A sum of squares for the transverse-field Ising model on the complete bipartite graph of 2 + 3 sites

Each site has a spin ½ with Pauli matrices X, Y, Z, and a string is a product of these. Enclose the lowest eigenvalue E₀ of
  (a) H = 2Z₁Z₃ + 2Z₁Z₄ + 2Z₁Z₅ + 2Z₂Z₃ + 2Z₂Z₄ + 2Z₂Z₅ − X₁ − X₂ − X₃ − X₄ − X₅
  (b) H = 3Z₁Z₃ + 3Z₁Z₄ + 3Z₁Z₅ + 3Z₂Z₃ + 3Z₂Z₄ + 3Z₂Z₅ − 4X₁ − 4X₂ − 4X₃ − 4X₄ − 4X₅

Bounds are rounded outwards (lower ones down, upper ones up). Unless stated otherwise, percentages come from the rounded numbers as printed.

(a) Giving each term its own lowest eigenvalue, E₀ ≥ −17. The aim is to write the energy as a constant plus squares A†A, whose means cannot be negative. H is unchanged by the site permutations (3 4 5), (1 2) and (3 4). Average the ground state over the group that these generate, and write ≃ between operators that then have equal means. Then H ≃ 12Z₁Z₃ − 2X₁ − 3X₃. In A†A, two strings with real coefficients leave a cross term only if they commute, and a relative factor i reverses that. Take
  A₁ = 5 + 5Z₁Z₃ − X₁ − iZ₁Y₃ + iZ₁Y₄ − iZ₂Y₄ + iZ₁Y₅ − iZ₂Y₅
    A₁†A₁ = 56 + 50Z₁Z₃ − 10X₁ − 10X₃ + 2Y₁Y₃ − 2Y₁Y₄ − 2Y₁Y₅ − 2Y₃Y₄ + 2Z₁Z₂Y₃Y₄ − 2Y₃Y₅ + 2Z₁Z₂Y₃Y₅ − 4Z₁Z₂ + 4Y₄Y₅ − 4Z₁Z₂Y₄Y₅ ≃ 56 + 50Z₁Z₃ − 10X₁ − 10X₃ − 2Y₁Y₃ − 4Z₁Z₂
  A₂ = 5Z₁ + 6Z₅ + Z₂ − iY₁ − 2iY₅
    A₂†A₂ = 67 + 60Z₁Z₅ + 10Z₁Z₂ − 10X₁ + 12Z₂Z₅ − 24X₅ + 4Y₁Y₅ ≃ 67 + 72Z₁Z₃ + 10Z₁Z₂ − 10X₁ − 24X₃ + 4Y₁Y₃
Let W = 2A₁†A₁ + A₂†A₂, and compare it with the energy term by term:
operator | coefficient in W | in 15H
Z₁Z₃ | 2·50 + 72 = 172 | 180
X₁ | 2·(−10) − 10 = −30 | −30
X₃ | 2·(−10) − 24 = −44 | −45
Y₁Y₃ | 2·(−2) + 4 = 0 | 0
Z₁Z₂ | 2·(−4) + 10 = 2 | 0
1 | 2·56 + 67 = 179 | 0
So 15H ≃ W − 179 + 8Z₁Z₃ − X₃ − 2Z₁Z₂. As ⟨W⟩ ≥ 0 and no string's mean exceeds 1 in size, E₀ ≥ (−179 − 8 − 1 − 2)/15 = −38/3 ≥ −12.6667.

For an upper bound, take these blocks side by side (unnormalized, with Z = 1 on ↑):
  |↑↑⟩ + 7|↑↓⟩ + |↓↓⟩ on sites 1 and 3, with ⟨X₁⟩ = ⟨X₃⟩ = 14/51, ⟨Z₁⟩ = 49/51, ⟨Z₃⟩ = −49/51, ⟨Z₁Z₃⟩ = −47/51
  |↑↑↓⟩ + |↑↓↑⟩ + 7|↑↓↓⟩ + |↓↓↓⟩ on sites 2, 4 and 5, with ⟨X₂⟩ = ⟨X₄⟩ = ⟨X₅⟩ = 7/26, ⟨Z₂⟩ = 25/26, ⟨Z₄⟩ = ⟨Z₅⟩ = −25/26, ⟨Z₂Z₄⟩ = ⟨Z₂Z₅⟩ = −12/13
A term's mean is the product of its parts' means in the blocks. This gives ⟨H⟩ = 2·(−47/51) + 2·(49/51)·(−25/26) + 2·(49/51)·(−25/26) + 2·(25/26)·(−49/51) + 2·(−12/13) + 2·(−12/13) − 14/51 − 7/26 − 14/51 − 7/26 − 7/26 ≤ −12.4351.

Hence −12.6667 ≤ E₀ ≤ −12.4351, a gap of 1.9% of the trial energy's depth below the spectrum's mean (at 0). Numerically (uncertified) E₀ ≈ −12.5504, so the lower bound has 50% of the slack. Of the unrounded lower bound's slack in the ground state, in shares rounded to add up, the squares in turn hold 13%, 19%, and the leftover terms 68%.

(b) Term by term, E₀ ≥ −38. Average as before. Then H ≃ 18Z₁Z₃ − 8X₁ − 12X₃. Take
  A₁ = 4 + 2Z₂Z₃ + 2Z₂Z₅ − 4X₂ + iY₂Z₄ + Z₃Z₅
    A₁†A₁ = 42 + 20Z₂Z₃ + 20Z₂Z₅ − 32X₂ + 16Z₃Z₅ + 4X₂Z₃Z₄ + 4X₂Z₄Z₅ + 8Z₂Z₄ − 8X₂Z₃Z₅ ≃ 42 + 48Z₁Z₃ − 32X₁ + 16Z₃Z₄
  A₂ = 2 + 4Z₁Z₄ − Z₁Z₅ − 3iZ₁Y₄
    A₂†A₂ = 30 + 16Z₁Z₄ − 4Z₁Z₅ − 8Z₄Z₅ − 24X₄ ≃ 30 + 12Z₁Z₃ − 8Z₃Z₄ − 24X₃
Let W = A₁†A₁ + 2A₂†A₂:
operator | in W | in 4H
Z₁Z₃ | 48 + 2·12 = 72 | 72
X₁ | −32 | −32
X₃ | 2·(−24) = −48 | −48
Z₃Z₄ | 16 + 2·(−8) = 0 | 0
1 | 42 + 2·30 = 102 | 0
So 4H ≃ W − 102. As ⟨W⟩ ≥ 0, E₀ ≥ −51/2 = −25.5.

For an upper bound, take these blocks side by side:
  |↑⟩ + 4|↓⟩ on site 1, with ⟨X₁⟩ = 8/17, ⟨Z₁⟩ = −15/17
  |↑⟩ + 4|↓⟩ on site 2, with ⟨X₂⟩ = 8/17, ⟨Z₂⟩ = −15/17
  3|↑⟩ + |↓⟩ on site 3, with ⟨X₃⟩ = 3/5, ⟨Z₃⟩ = 4/5
  3|↑⟩ + |↓⟩ on site 4, with ⟨X₄⟩ = 3/5, ⟨Z₄⟩ = 4/5
  3|↑⟩ + |↓⟩ on site 5, with ⟨X₅⟩ = 3/5, ⟨Z₅⟩ = 4/5
This gives ⟨H⟩ = 3·(−15/17)·(4/5) + 3·(−15/17)·(4/5) + 3·(−15/17)·(4/5) + 3·(−15/17)·(4/5) + 3·(−15/17)·(4/5) + 3·(−15/17)·(4/5) − 4·(8/17) − 4·(8/17) − 4·(3/5) − 4·(3/5) − 4·(3/5) = −2012/85 ≤ −23.6705.

Hence −25.5 ≤ E₀ ≤ −23.6705, a gap of 7.7% of the trial energy's depth below the spectrum's mean (at 0). Numerically E₀ ≈ −24.5778, so the lower bound has 50% of the slack. The squares hold 22%, 78%.